Weighted clusters for the spin-1/2 ring-exchange model on a bond-depleted simple cubic lattice, J = (1, 0.2, 0.5, 0.3), K = 0.1

Spins 1/2 sit on an infinite simple cubic lattice with 2/9 of its bonds removed. Its 3D cell has six sites (A1 to A4, B1, B2), and A2(−1,0,0) is A2 shifted by (−1,0,0) cells. Each cell's 14 bonds form four symmetry classes:
class 1, J₁ = 1: A1–A2, A1–A2(−1,0,0), A3–A4, A3–A4(1,0,0) (making chains)
class 2, J₂ = 0.2: A1–B1(−1,0,1), A2–B1, A3–B2(1,0,0), A4–B2(0,0,1) (making three-site paths)
class 3, J₃ = 0.5: A1–A4, A1–A4(0,−1,0), A2–A3, A2–A3(0,−1,0) (making chains)
class 4, J₄ = 0.3: B1–B2, B1–B2(0,−1,0) (making chains)
H = Σ J Sᵢ·Sⱼ + K Σ R counts each bond once, with K = 0.1 and ħ = 1. Each cell has a term R on the rings A1–A2(−1,0,0)–A3(−1,−1,0)–A4(0,−1,0), A1–A2(−1,0,0)–A3(−1,0,0)–A4, A1–A2–A3(0,−1,0)–A4(0,−1,0) and A1–A2–A3–A4. It is the cyclic permutation of the four spins plus its inverse. Bound the ground-state energy per site, e.

Bounds are rounded outwards (lower ones down, upper ones up), and a tiny safety margin can shift even round values. Unless stated otherwise, gaps and percentages come from the printed numbers.

Let c₁, c₂, c₃, c₄ be the means of ⟨S·S⟩ over each class and r that of ⟨R⟩ over the rings. Then e = (2/3)c₁ + (2/15)c₂ + (1/3)c₃ + 0.1 c₄ + (1/15)r. One bond has S·S = −3/4, 1/4 at total spin 0, 1, with levels −0.75, 0.25 in class 1; −0.15, 0.05 in class 2; −0.375, 0.125 in class 3; −0.225, 0.075 in class 4. R lies between −2 and 2. Term by term, e ≥ −(2/3) × 0.75 − (2/3) × 0.15 − (2/3) × 0.375 − (1/3) × 0.225 − (2/3) × 0.2 > −1.0584.

Any state bounds e from above. These repeat a unit along the given cell vectors, perhaps with commuting or disjoint gates on top, so that interval arithmetic can evaluate them on the infinite lattice.
optimized unit | repeated by | e ≤
twelve unentangled spins | (1,0,0) (1,0,−2) (0,1,0) | −0.3083
two 12-site clusters | (1,1,0) (1,0,−2) (1,−1,0) | −0.3725
two 12-site clusters joined by four 4-site and four 2-site gates | (2,0,0) (1,0,−2) (0,1,0) | −0.3951

For Anderson's cluster bound, spread one cell's total couplings, 4 for c₁, 0.8 for c₂, 2 for c₃, 0.6 for c₄ and 0.4 for r, over the matching terms in a cluster, to make an operator W. Averaged over its symmetry copies, ⟨W⟩ = 6e in the ground state, so e ≥ λ/6 for its lowest eigenvalue λ. The weights can be tuned, and other terms added with weights that cancel over equivalent places, since neither changes that average. These are five of 36 clusters tried with tuned weights, each the best trade-off of bound and simplicity in its size range, except IV, picked as a weaker contrast:
I, a hexagon with three of its 15 neighbours: A1, A2, B1, B2, A3(−1,0,0), A2(−1,0,0), A4, A3, B2(0,−1,0)
II, a class-2 bond with its seven neighbours and two further sites: A1, B1(−1,0,1), A2(−1,0,0), A2(−1,0,1), A2, A4, A4(0,−1,0), B2(−1,0,1), B2(−1,−1,1), A3(−1,0,0), A3(−1,−1,0)
III, a class-1 bond with seven of its eight neighbours and four further sites: A1, A2, A1(1,0,0), A2(−1,0,0), B1, A3, A3(0,−1,0), A4, A4(0,−1,0), A3(−1,0,0), A3(−1,−1,0), B2, B2(0,−1,0)
IV, a hexagon with seven of its 15 neighbours: A1, A2, B1, B2, A3(−1,0,0), A2(−1,0,0), A4, A3, A3(−1,−1,0), B2(0,−1,0), A4(0,−1,0), A3(0,−1,0), B1(−1,0,0)
V, a hexagon with ten of its 16 neighbours: A1, A4, B2(0,0,1), A3(−1,0,1), A2(−1,0,1), B1(−1,0,1), B1(0,0,1), B2(−1,0,1), A2, A1(0,0,1), A3(−1,0,0), A4(−1,0,1), A3, A2(−1,0,0), A4(0,0,1), A1(−1,0,1)

The table has certified lower bounds on e, with the number of free weights in brackets. The gap is from a row's best bound to the best trial state's energy, relative to 0.4118, that state's depth below the infinite-temperature energy 1/60.
cluster | sites | bonds by class | equal weights | tuned weights | added pair terms | added four-site terms | gap | seconds
I | 9 | 4+2+3+2 | −0.4871 | −0.4796 (8) | −0.4779 (19) | −0.4769 (133) | 20% | 3
II | 11 | 4+2+4+2 | −0.5243 | −0.4578 (4) | −0.4557 (9) | −0.4528 (14) | 14% | 0.8
III | 13 | 7+3+6+2 | −0.4732 | −0.4437 (8) | −0.4375 (22) | not run | 10% | 3
IV | 13 | 6+4+6+2 | −0.4718 | −0.4561 (8) | −0.4511 (20) | not run | 14% | 2
V | 16 | 8+4+6+2 | −0.4951 | −0.4878 (2) | −0.4876 (5) | not run | 22% | 26
On III, tuned weights close 38% of the gap from −0.4732 and added pair terms 7.9%. The 13 sites of III beat the 16 of V by 0.0501.

Number the sites of III from 1 to 13. Each row's terms share its weight evenly.
for | terms | equal weight | mean in a ground state of that W | tuned weight
c₁ | 1–2 | 4/7 | −0.198 | 1.56
c₁ | 1–4 | 4/7 | −0.474 | 0.69
c₁ | 2–3 | 4/7 | −0.600 | 0.79
c₁ | 6–8, 7–9 | 8/7 | −0.582 | 0.5
c₁ | 8–10, 9–11 | 8/7 | −0.315 | 0.46
c₂ | 2–5 | 4/15 | −0.196 | 0.79
c₂ | 10–12, 11–13 | 8/15 | −0.425 | 0.01
c₃ | 1–8, 1–9 | 2/3 | −0.169 | 0.87
c₃ | 2–6, 2–7 | 2/3 | −0.184 | 0.89
c₃ | 4–10, 4–11 | 2/3 | −0.273 | 0.24
c₄ | 5–12, 5–13 | 0.6 | −0.441 | 0.6
r | 1–2–6–8, 1–2–7–9 | 0.2 | −0.353 | 0.23
r | 1–4–10–8, 1–4–11–9 | 0.2 | −0.283 | 0.17
Equal weights let c₁ be −0.600 on 2–3 but −0.198 on the equivalent 1–2. Tuning gives these two terms the weights 0.79 and 1.6, and both means become −0.409 in a mixture of the tuned W's lowest states. For total Sᶻ = 1/2, 3/2, 5/2, 7/2, 9/2, W's lowest levels are −2.6620, −2.6122, −2.4863, −2.2095, −1.8152, and no other sector goes below the least of them. With these rounded weights, interval Cholesky factorization proves W ≥ −2.6621, so e ≥ −0.4437.

That optimum still tells apart operators that the lattice makes equivalent. Added terms equalize the sets (a), (b) and (c) in turn, each the best of up to four tried, using five of the 14 further free weights.
set | added terms | mean just before its turn | weight
(a) | S·S on 2–10, 2–11 | −0.178 | 0.201
(a) | S·S on 3–8, 3–9 | −0.274 | −0.201
(b) | S·S on 1–10, 1–11 | 0.188 | −0.047
(b) | S·S on 2–8, 2–9 | 0.185 | −0.287
(b) | S·S on 3–6, 3–7 | 0.209 | 0.334
(c) | S·S on 1–3 | 0.202 | 0.242
(c) | S·S on 2–4 | 0.190 | −0.52
(c) | S·S on 6–10, 7–11 | 0.218 | 0.278
The 13 earlier weights are now 1.635, 0.502, 1.038, 0.458, 0.367, 0.8, 0, 0.671, 1.088, 0.241, 0.6, 0.257, 0.143. With this rounding, W ≥ −2.6344, so e ≥ −0.4391, a gain of 0.0046. With unrounded weights, the three steps bring 56%, 20% and 24% of the gain. The table's −0.4375 comes from a separate certificate, with all 22 free weights tuned to seven decimals.

The best lower bound is the table's entry for III with added pair terms, whose certificate isn't printed. So −0.4375 ≤ e ≤ −0.3951, which is 0.0868 to 0.1292 below the unentangled state's −0.3083. Diagonalizing 18 sites with periods (2,−1,0) (1,1,0) (1,0,−1) gives an uncertified −0.4109.
uncertified mean | optimum of cluster III | best trial state | difference × coefficient in e
c₁ | −0.4027 | −0.3827 | 0.0133
c₂ | −0.2788 | −0.1955 | 0.0111
c₃ | −0.2363 | −0.2353 | 0.0003
c₄ | −0.4298 | −0.3952 | 0.0035
r | −0.1510 | 0.0609 | 0.0141
The last column adds up to 0.0423, which differs from cluster III's gap of 0.0424 owing to rounding.

Retuning cluster III, without added terms, at other values of K gives these bounds, beside some of its uncertified means:
K | e ≥ | r
−0.5 | −0.7070 | 0.96
−0.3 | −0.5850 | 0.86
−0.1 | −0.4843 | 0.61
0.3 | −0.5328 | −1.08
0.5 | −0.7006 | −1.35
0.9 | −1.0702 | −1.41
Used as a trial state at another K, the original ground state has energy e + ((2/3)r)(K − 0.1), which can't be below that row's bound. Since e ≤ −0.3951, K = 0.3 gives r ≥ (−0.5328 + 0.3951)/(2/15) ≥ −1.033 and K = −0.1 gives r ≤ (−0.4843 + 0.3951)/(−2/15) ≤ 0.669.